The Hartree–Fock weight in isobenzofuran, from energy moments

Isobenzofuran, C₈H₆O, has the SMILES c1ccc2cocc2c1, whose order numbers its heavy atoms. It is held planar, with these (y, z) in Å and their images under y → −y: C1 (0.72, −1.87), C3 (−1.44, −0.70), C4 (−0.73, 0.54), C5 (−1.10, 1.86), O6 (0, 2.65). Hydrogens lie on the outer bisectors, with C–H = 1.09 Å. Ĥ is the Coulomb Hamiltonian of 8 of its 10 valence π electrons (54 electrons in all are frozen) in 8 orbitals: π₂² π₃² π₄² π₅² of Hartree–Fock (RHF) in 6-31G, and the 4 virtual π combinations closest to the STO-3G space. Its rounded integrals define a finite-basis problem, not the continuum one. Energies are in mEh, with totals counted from E(RHF) = −381.095 Eh. The Fock levels are π₂ −495 (16% each on C1 and C2), π₃ −389 (19% each on C3 and C9), π₄ −358 (20% each on C1 and C2), π₅ −269 (24% each on C5 and C7), π₆ 149, π₇ 270 (23% each on C1 and C2), π₈ 301 (16% each on C3 and C9) and π₉ 463 (19% each on C4 and C8). Percentages are uncertified weights of orbitals on atoms and, below, of vectors in excitations i → a of the RHF determinant (only the largest are listed).

ψ is the lowest of 900 ¹A₁ states (in C₂v), with energy E₀. Bound w = |⟨Φ|ψ⟩|², for the RHF determinant Φ, from its Lanczos coefficients a_k (diagonal) and b_k, which encode its energy moments, and a sharp floor under the second level. Bounds are rounded outwards. Widths are taken from the printed bounds; other table entries, intermediate steps and diagnostics use unrounded values.

As exceptions, (V/D)², the share of the variance and the share of the slack come from the printed numbers.

The second ¹A₁ level (36% π₄ → π₆), rounded down, is β = 144. A verified Cholesky factorization of Ĥ − β plus a rank-one term proves that only ψ lies below it (this step needs the whole matrix, and is not timed below). So w is Φ's whole weight below 144. These are the heaviest excitations in ψ, each with the norm V and mean energy D of its part of ĤΦ, and the first-order weight (V/D)² (all uncertified):
excitation | coupling V | energy D | (V/D)² | weight in ψ
π₅² → π₆² | 58 | 444 | 0.017 | 0.020
π₃ π₅ → π₆ π₈ | 82 | 838 | 0.0096 | 0.020
π₄ π₅ → π₆ π₇ | 77 | 690 | 0.012 | 0.018
π₃ π₄ → π₇ π₈ | 64 | 914 | 0.0049 | 0.0076
π₂ π₅ → π₆ π₉ | 53 | 974 | 0.0030 | 0.0060

Their V² make up 32% of the variance, b₁² = 266.16². With a₁ = 0, Cantelli's inequality gives w ≥ 144²/(144² + 266.16²) ≈ 0.226. Next, a₂ = 812.33, so the Ritz values are 406.165 ∓ √(406.165² + 266.16²) = −79.44 and 891.77. As E₀ is below the first, averaging (Ĥ − 891.77)² in Φ gives w ≤ (266.16² + 891.77²)/971.21² ≈ 0.919 (Gauss). For the other side, the pivots of the Lanczos matrix minus β start from d₁ = −144, with d₂ = 812.33 − 144 + 266.16²/144 = 1160.3. Closing the chain with a* = β + b₂²/d₂ = 144 + 424.77²/1160.3 = 299.5 makes β an eigenvalue, with the levels −133.8, 144 and 1101.6 (Gauss–Radau) and the lowest eigenvector (1, −0.5025, 0.4927). No spectrum with these moments has less weight below β (Chebyshev–Markov–Stieltjes), so w ≥ 1/(1 + 0.5025² + 0.4927²) ≈ 0.668.

Repeating this for 9 steps (4 ms to find a_k and b_k), the lowest levels also enclose E₀ (Lehmann, Ritz). The last column uses the uncertified w = 0.8656:
k | a_k | b_k | d_k | a* | E₀ ≥ | E₀ ≤ | w ≥ | w ≤ | width/(1 − w)
1 | 0 | 266 | −144 | −348 | −492.0 | 0 | 0.226 | 1 | 5.8
2 | 812 | 425 | 1160 | 300 | −133.8 | −79.4 | 0.668 | 0.919 | 1.9
3 | 1304 | 637 | 1005 | 548 | −103.4 | −91.4 | 0.808 | 0.886 | 0.58
4 | 1585 | 757 | 1037 | 696 | −97.7 | −94.3 | 0.846 | 0.874 | 0.21
5 | 1879 | 866 | 1183 | 778 | −96.12 | −95.14 | 0.8593 | 0.8688 | 0.071
6 | 1939 | 900 | 1161 | 841 | −95.70 | −95.39 | 0.8634 | 0.8669 | 0.026
7 | 1936 | 897 | 1095 | 879 | −95.58 | −95.47 | 0.8648 | 0.8662 | 0.010
8 | 2002 | 964 | 1123 | 971 | −95.542 | −95.505 | 0.86531 | 0.86583 | 0.0039
9 | 2039 | 946 | 1068 | 982 | −95.530 | −95.516 | 0.86548 | 0.86570 | 0.0016

At k = 3, 74% of the slack is in the lower bound, whose spectrum puts 0.11 at 144. The true second level has 8.3×10⁻⁶, and the heaviest excited levels have 0.0089 at 277 (23% π₅² → π₆²), 0.016 at 396 (14% π₃ → π₇) and 0.017 at 428 (18% π₂ → π₆), uncertified. Lowering β to 24 or −48 would leave w ≥ 0.662 or 0.265. Knowing E₀ = −95.52 would give Eckart's w ≥ 144/239.52 ≈ 0.601, and Gordon's w ≤ 1/(1 + (95.52/266.16)²) ≈ 0.886, and then [0.829, 0.871] at k = 2, [0.8573, 0.8671] at k = 3 and [0.8634, 0.8662] at k = 4.